The fourth gap of the optical superlattice 10 cos 2x + 12 cos 4x + 10 cos 6x

An atom on the infinite line has H = −d²/dx² + V with V = 10 cos 2x + 12 cos 4x + 10 cos 6x, of period π, in recoil units. Bound the gap between bands 4 and 5.

Bounds are rounded outwards (lower ones down, upper ones up). Percentages, and bounds on the gap for this V, come from the printed numbers.

V is even, so by Floquet theory gap n lies between the levels aₙ and bₙ that grow out of cos nx and sin nx. Here they are a₄ and b₄, of period π. Subdividing the period proves V ≥ v = −14.9, against −32 from the amplitudes alone.

a₄ is the third level among 1, cos 2x, cos 4x, …, where
V × 1 = 10 cos 2x + 12 cos 4x + 10 cos 6x
V cos 2x = 5 + 6 cos 2x + 10 cos 4x + 6 cos 6x + 5 cos 8x
V cos 4x = 6 + 10 cos 2x + 5 cos 6x + 6 cos 8x + 5 cos 10x
V cos 6x = 5 + 6 cos 2x + 5 cos 4x + 5 cos 8x + 6 cos 10x + 5 cos 12x
Twice the mean of f(H − E)g, for f and g up to cos 6x, is the matrix

  [−2E, 10, 12, 10]
  [10, 10 − E, 10, 6]
  [12, 10, 16 − E, 5]
  [10, 6, 5, 36 − E]

At E = 21.62 its pivots in Gaussian elimination (exact in sign) are −43.2, −9.31, 15.2 and −0.0260. As three are negative, min–max gives a₄ < 21.62. On the omitted waves H − E ≥ q² + v − E, where q ≥ 8 is the wave number. So the Schur complement is at least the matrix minus Σ uuᵀ/(q² + v − E), with u each wave's column of couplings. For the lower bound take E = 21.04:

omitted | u | denominator
cos 8x | (0, 5, 6, 5) | 64 − 14.9 − 21.04 = 28.06
cos 10x | (0, 0, 5, 6) | 100 − 14.9 − 21.04 = 64.06
cos 12x | (0, 0, 0, 5) | 144 − 14.9 − 21.04 = 108.06

The entries that change are
(2, 2): −11.04 − 25/28.06 ≈ −11.93095
(2, 3): 10 − 30/28.06 ≈ 8.93086
(2, 4): 6 − 25/28.06 ≈ 5.10905
(3, 3): −5.04 − 36/28.06 − 25/64.06 ≈ −6.71322
(3, 4): 5 − 30/28.06 − 30/64.06 ≈ 3.46255
(4, 4): 14.96 − 25/28.06 − 36/64.06 − 25/108.06 ≈ 13.27573

The pivots become −42.1, −9.55, 11.2 and 0.0151. As only two are negative, a₄ ≥ 21.04.

b₄ is the second level among sin 2x, sin 4x, sin 6x, …, where
V sin 2x = −6 sin 2x + 6 sin 6x + 5 sin 8x
V sin 4x = 5 sin 6x + 6 sin 8x + 5 sin 10x
V sin 6x = 6 sin 2x + 5 sin 4x + 5 sin 8x + 6 sin 10x + 5 sin 12x
V sin 8x = 5 sin 2x + 6 sin 4x + 5 sin 6x + 5 sin 10x + 6 sin 12x + 5 sin 14x
Up to sin 8x the matrix is

  [−2 − E, 0, 6, 5]
  [0, 16 − E, 5, 6]
  [6, 5, 36 − E, 5]
  [5, 6, 5, 64 − E]

At E = 14.52 its pivots are −16.5, 1.48, 6.77 and −0.0800. As two are negative, b₄ < 14.52. For the lower bound take E = 14.33:

omitted | u | denominator
sin 10x | (0, 5, 6, 5) | 100 − 14.9 − 14.33 = 70.77
sin 12x | (0, 0, 5, 6) | 144 − 14.9 − 14.33 = 114.77
sin 14x | (0, 0, 0, 5) | 196 − 14.9 − 14.33 = 166.77

The entries that change are
(2, 2): 1.67 − 25/70.77 ≈ 1.3167
(2, 3): 5 − 30/70.77 ≈ 4.5761
(2, 4): 6 − 25/70.77 ≈ 5.6467
(3, 3): 21.67 − 36/70.77 − 25/114.77 ≈ 20.9435
(3, 4): 5 − 30/70.77 − 30/114.77 ≈ 4.3147
(4, 4): 49.67 − 25/70.77 − 36/114.77 − 25/166.77 ≈ 48.8532

The pivots become −16.3, 1.32, 7.24 and 1.11. As only one is negative, b₄ ≥ 14.33.

So 6.52 ≤ a₄ − b₄ ≤ 7.29. With other numbers of waves in each sector:

waves | b₄ | a₄ | uncertainty/gap | time
3 | [14.12, 14.93] | [14, 28] | 216% | 2 ms
4 | [14.33, 14.52] | [21.04, 21.62] | 11% | 2 ms
5 | [14.360, 14.386] | [21.198, 21.290] | 1.7% | 2 ms
6 | [14.3636, 14.3662] | [21.199, 21.290] | 1.4% | 2 ms
7 | [14.363868, 14.363949] | [21.21052, 21.21139] | 0.014% | 2 ms
8 | [14.363870, 14.363896] | [21.21055, 21.21075] | 0.0033% | 2 ms
9 | [14.36387134, 14.36387231] | [21.210569, 21.210633] | 0.00095% | 2 ms

The gap therefore lies in [6.84669669, 6.84676166].

Perturbatively, a₄ − b₄ is about twice the amplitude for scattering from wave number −4 to 4. Keeping only forward steps:
−4 → −2 → 0 → 2 → 4: 5×5×5×5/(12×16×12) ≈ 0.271
−4 → −2 → 0 → 4: 5×5×6/(12×16) ≈ 0.781
−4 → −2 → 2 → 4: 5×6×5/(12×12) ≈ 1.04
−4 → −2 → 4: 5×5/12 ≈ 2.08
−4 → 0 → 2 → 4: 6×5×5/(16×12) ≈ 0.781
−4 → 0 → 4: 6×6/16 ≈ 2.25
−4 → 2 → 4: 5×5/12 ≈ 2.08
Twice their sum is about 18.6, which is 2.72 times the true value.

Changing one amplitude:

amplitude of cos 6x | a₄ − b₄
−10 | [2.45, 2.46]
0 | [5.71, 5.72]
5 | [6.54, 6.55]
10 | [6.84, 6.85]
20 | [6.45, 6.46]
30 | [5.66, 5.67]